Bounds without integrals for a quartic potential on the line

(a) A particle on the line has H = −d²/dx² + V with V = 9x⁴ (ħ²/2m = 1). E₀ is its lowest energy. Enclose E₀ between the extremes of local energies.
(b) E₀ is its lowest energy among odd states. The rest is as in (a).

Bounds are rounded outwards (lower ones down, upper ones up). Gaps and percentages come from the rounded numbers as printed.

(a) The ground state has no node, so work among even states. By symmetry all formulas are written for x > 0.

The positive function φ = exp(−∫W dx) has the local energy U = Hφ/φ = V + W′ − W², and W(0) = 0 keeps it free of a kink. Barta's inequality gives E₀ ≥ inf U. If φ has finite energy, its energy is an average of U, so E₀ ≤ sup U too.

With W = ax, U = 9x⁴ − a²x² + a, and inf U is largest near a = 2.08. For W = 2x,
  W′ = 2 and W² = 4x²
  U = 9x⁴ − 4x² + 2
  U − 14/9 = 9x⁴ − 4x² + 4/9 = 9(x² − 2/9)² ≥ 0
so E₀ ≥ 14/9 > 1.55.

With W = bx² + ax, U = (9 − b²)x⁴ − 2abx³ − a²x² + 2bx + a, and inf U is largest near a = 1.97 and b = 1.06. For W = x² + 2x,
  W′ = 2x + 2 and W² = x⁴ + 4x³ + 4x²
  U = 8x⁴ − 4x³ − 4x² + 2x + 2
  U − 23/12 = 8x⁴ − 4x³ − 4x² + 2x + 1/12 = x(x − 5/8)²(8x + 6) + (3/8)(x − 11/24)² + 7/1536 ≥ 0
so E₀ ≥ 23/12 > 1.91.

The same form can make sup U small instead. For W = 3x² + x,
  W′ = 6x + 1 and W² = 9x⁴ + 6x³ + x²
  U = −6x³ − x² + 6x + 1
  121/40 − U = 6x³ + x² − 6x + 81/40 = 6x(x − 1/2)² + 7(x − 15/28)² + 9/560 ≥ 0
so E₀ ≤ 121/40 < 3.03. Here φ = e^(−x³ − x²/2) decays.

So 1.91 ≤ E₀ ≤ 3.03, a gap of 51% of the zero-point energy. Numerically (uncertified) E₀ ≈ 2.206. On the same scale the lower bounds 1.55 and 1.91 miss it by 30% and 13%, and the upper by 37%.

(b) Writing ψ = xf(|x|) makes f a radial function in 3 dimensions, with ∇²f = f″ + 2f′/x and weight x². Below, x stands for |x|.

The positive function φ = exp(−∫W dx) has the local energy U = Hφ/φ = V + div W − W², where div W = W′ + 2W/x.

With W = bx² + ax, U = (9 − b²)x⁴ − 2abx³ − a²x² + 4bx + 3a, and inf U is largest near a = 2.48 and b = 1.06. For W = 7x²/6 + 5x/2,
  div W = 14x/3 + 15/2 and W² = 49x⁴/36 + 35x³/6 + 25x²/4
  U = 275x⁴/36 − 35x³/6 − 25x²/4 + 14x/3 + 15/2
  U − 22/3 = 275x⁴/36 − 35x³/6 − 25x²/4 + 14x/3 + 1/6 = x(x − 17/20)²(275x/36 + 515/72) + (25/64)(x − 13/20)² + 19x/2880 + 5/3072 ≥ 0
so E₀ ≥ 22/3 > 7.33.

The same form can make sup U small instead. For W = 3x² + x,
  div W = 12x + 3 and W² = 9x⁴ + 6x³ + x²
  U = −6x³ − x² + 12x + 3
  9 − U = 6x³ + x² − 12x + 6 = (x − 2/3)²(6x + 1) + 8(x − 5/6)² ≥ 0
so E₀ ≤ 9. Here φ = e^(−x³ − x²/2) decays.

With W = kx² + bx + a, U = (9 − k²)x⁴ − 2bkx³ − (2ak + b²)x² + (4k − 2ab)x + 3b − a² + 2a/x, and inf U is largest near a = 0.237, b = 1.48 and k = 2.07. For W = 21x²/10 + 7x/5 + 11/40,
  div W = 42x/5 + 21/5 + 11/(20x) and W² = 441x⁴/100 + 147x³/25 + 623x²/200 + 77x/100 + 121/1600
  U = 459x⁴/100 − 147x³/25 − 623x²/200 + 763x/100 + 6599/1600 + 11/(20x)
  x(U − 3109/400) = 459x⁵/100 − 147x⁴/25 − 623x³/200 + 763x²/100 − 5837x/1600 + 11/20 = (x − 5/6)²[(459/100)x(x − 1/3)² + (483/100)(x − 2/5)² + 3x/2000 + 12/625] + 8x²/375 ≥ 0
so E₀ ≥ 3109/400 > 7.77.

So 7.77 ≤ E₀ ≤ 9.00, a gap of 16% of the height above the bottom of the well. Numerically (uncertified) E₀ ≈ 7.904. On the same scale the lower bounds 7.33 and 7.77 miss it by 7.3% and 1.7%, and the upper by 14%.